Frustrating spins 5/2 on an offset stack of two triangles

All 6 sites have spin s = 5/2. H = Σ J Sᵢ·Sⱼ over 9 bonds:
J = 4 on 2–4, 3–5
J = 3 on 1–3, 2–3, 4–5, 4–6
J = x on 1–2, 3–4, 5–6
As x rises from 0, bound the first point x* at which the ground state's total spin changes.

Bounds are rounded outwards (lower ones down, upper ones up), and the intercepts and slopes of the states' lines are rounded up. Percentages come from the printed bounds.

Write H = A + xB. For x ≤ 0, Lieb–Mattis applies to the sublattices {1,2,5,6} and {3,4}, of spins 4×5/2 = 10 and 2×5/2 = 5, so S = 5. Let E be the lowest energy with S = 5, and F that of the other 15 sectors. Certified diagonalization (0.5 s) gives, at x = 0:
S | multiplets | energy ≥ | slope ⟨B⟩ ≤
1 | 315 | −117.558 | 5.835
2 | 475 | −123.712 | 8.713
3 | 575 | −129.595 | 11.702
4 | 609 | −135.244 | 14.789
5 | 581 | −140.680 | 17.956
6 | 505 | −126.518 | 17.837
7 | 405 | −109.883 | 17.692
8 | 300 | −90.681 | 17.554
The 8 sectors left out have energy ≥ −111.024.

Split B into solvable pieces:
  S₁·S₂ ≥ −(5/2)×(5/2 + 1) = −8.75; likewise S₅·S₆
  S₃·S₄ ≥ −(5/2)×(5/2 + 1) = −8.75
So B ≥ −2×8.75 − 8.75 = −26.25. By Weyl, F ≥ −135.244 − 26.25x while E's state at x = 0 gives E ≤ −140.679 + 17.956x, so x* ≥ 5.435/44.206 ≥ 0.122.

E and F are concave, so they lie above their chords and below their states' lines ⟨A⟩ + x⟨B⟩. The spin holds while one of E's lines is under F's chords, and has changed once one of F's lines is under E's chords. A coarse scan first finds the spin changed at x = 1.5, so start there.
x = 1.5: E ≥ −114.601 with line −139.119 + 16.346x, and F ≥ −115.963 (S = 3) with line −124.435 + 5.649x.
  −139.119 + 16.346x minus F's chord is −3.875 at 0 and 1.363 at 1.5, so x* ≥ 1.5×3.875/5.238 ≥ 1.10.
  −124.435 + 5.649x minus E's chord is 16.245 at 0 and −1.3605 at 1.5, so x* ≤ 1.5×16.245/17.6055 ≤ 1.39.
x = 1.2: E ≥ −119.604 with line −139.949 + 16.956x, and F ≥ −119 (S = 4) with line −133.393 + 11.996x.
  [0, 1.2] is safe: at worst, at 1.2, −119.601 < −119.000.
  −139.949 + 16.956x minus F's chord is −0.6018 at 1.2 and 1.448 at 1.5, so x* ≥ 1.2 + 0.3×0.6018/2.0498 ≥ 1.288.
  −133.393 + 11.996x minus E's chord is 0.6062 at 1.2 and −0.798 at 1.5, so x* ≤ 1.2 + 0.3×0.6062/1.4042 ≤ 1.330.
x = 1.35: E ≥ −117.08 with line −139.607 + 16.688x, and F ≥ −117.241 (S = 4) with line −132.683 + 11.44x.
  −139.607 + 16.688x minus F's chord is −0.5814 at 1.2 and 0.1628 at 1.35, so x* ≥ 1.2 + 0.15×0.5814/0.7442 ≥ 1.3171.
  −132.683 + 11.44x minus E's chord is 0.649 at 1.2 and −0.159 at 1.35, so x* ≤ 1.2 + 0.15×0.649/0.808 ≤ 1.3205.

So 1.3171 ≤ x* ≤ 1.3205. The width is 0.26% of the lower end, and Weyl's bound reached 9.3% of that end. To first order in x, S = 4 would cross at (−135.244 + 140.68)/(17.956 − 14.789) ≈ 1.72. Classical spins start to cant near 1.28. Further diagonalization finds a ground state with S = 4 at x = 1.33; S = 3 at x = 1.5; S = 0 at x = 3, 4.5, 6, 9, 15 and 30.